The mixture A₂BC in a one-dimensional trap, with Gaussian forces

Two bosons A of mass 1, one particle B of mass 3 and one particle C of mass 3 move in ℝ, each with p²/2m + ½mx² (ħ = ω = 1). A pair at distance r has V = 2 exp(−r²/4) for AA, V = −3 exp(−r²/4) for AB, V = 4 exp(−r²/4) for AC and V = 2 exp(−r²/4) for BC. E is the ground-state energy.

Bounds, including those on the pairs' levels, are rounded outwards (lower ones down, upper ones up). The gap and its percentage come from the printed numbers.

The total mass is 2 + 3 + 3 = 8. Post's identity makes H − 1/2 a sum of pair terms ½wp² + ½kr² + V, with k = mm′/8 and w = (m + m′)²/(8mm′). Bazley's projection certifies their levels.
pair | number | k | w | √(wk) | first order | level ≥
AA | 1 | 1/8 | 1/2 | 0.2500 | 0.1250 + 1.6330 | 1.0127
AB | 2 | 3/8 | 2/3 | 0.5000 | 0.2500 − 2.5981 | −2.4654
AC | 2 | 3/8 | 2/3 | 0.5000 | 0.2500 + 3.4641 | 2.4427
BC | 1 | 9/8 | 1/2 | 0.7500 | 0.3750 + 1.8516 | 2.1930
So E ≥ 0.5 + 1.0127 − 2 × 2.4654 + 2 × 2.4427 + 2.1930 = 3.6603.

The internal kinetic energy of A₂ can be reshared, since any normalized mix of pᵢ − P/N, pⱼ − P′/N′ and two species' relative momentum is conjugate to r, with P and P′ their total momenta. A share s from N bosons of total mass M gives like pairs w = 4s/M, and n unlike pairs √w = Σ√(s(N − 1)²/Mn) + √((M + M′)²/8MM′n). A gives 0.24 (was 1/4) to AA, 0.46 (was 3/8) to AB and 0.3 (was 3/8) to AC (0.26 s to optimize).
pair | w, rounded down | √(wk) | first order | level ≥
AA | 0.24 × 2 ≥ 0.48000 | 0.2449 | 0.1225 + 1.6385 | 1.0081
AB | [√(0.46 × 1/4) + √(25/96)]² ≥ 0.72152 | 0.5202 | 0.2601 − 2.5851 | −2.4449
AC | [√(0.3 × 1/4) + √(25/96)]² ≥ 0.61492 | 0.4802 | 0.2401 + 3.4814 | 2.4263
BC | 1/2 ≥ 0.50000 | 0.7500 | 0.3750 + 1.8516 | 2.1930
Now E ≥ 0.5 + 1.0081 − 2 × 2.4449 + 2 × 2.4263 + 2.1930 = 3.6639.

From above take exp(−½Σar²), with a = −0.045 for AA, 0.86 for AB, −0.09 for AC and 0.57 for BC. A pair has ⟨r²⟩ = (1/2)R and ⟨exp(−r²/4)⟩ = (1 + R/4)^(−1/2), where R is its resistance in a network of conductances a. Modes within A have stiffness −2 × 0.045 + 1 × 0.86 − 1 × 0.09 = 0.68. Energies are rounded up.
pair | R | (1/4)a(1/m + 1/m′) | (1/4)kR | ⟨V⟩ | all such pairs
AA | 2/0.68 ≈ 2.941 | −0.0225 | 0.0920 | 1.5183 | 1.5878
AB | (1/2)/0.68 + 1/1.4569 ≈ 1.4217 | 0.2867 | 0.1333 | −2.5768 | −4.3136
AC | (1/2)/0.68 + 1/0.24812 ≈ 4.7656 | −0.0300 | 0.4468 | 2.7021 | 6.2378
BC | 1/0.36896 ≈ 2.7103 | 0.0950 | 0.7623 | 1.5442 | 2.4015
With the centre of mass, E ≤ 6.4135.

So 3.6639 ≤ E ≤ 6.4135. The gap 2.7496 is 20% of the trial state's Σ|⟨V⟩| = 13.6, and resharing gained little. Gaussians of the unrounded widths overshoot the reshared levels by totals of 0.6430 for AA, 0.2566 for AB, 1.5097 for AC and 0.1596 for BC, leaving 0.1807 for the trial state's extra kinetic energy and rounding. Repulsion wins, as E is above the free 2.

Changing only AB gives:
V for AB | A's share to AB | Post | reshared | upper
3 exp(−r²/4) | 0.28 | 12.942 | 12.947 | 15.245
−1.5 exp(−r²/4) | 0.34 | 6.417 | 6.418 | 8.919
−6 exp(−r²/4) | 0.6 | −1.965 | −1.935 | 1.096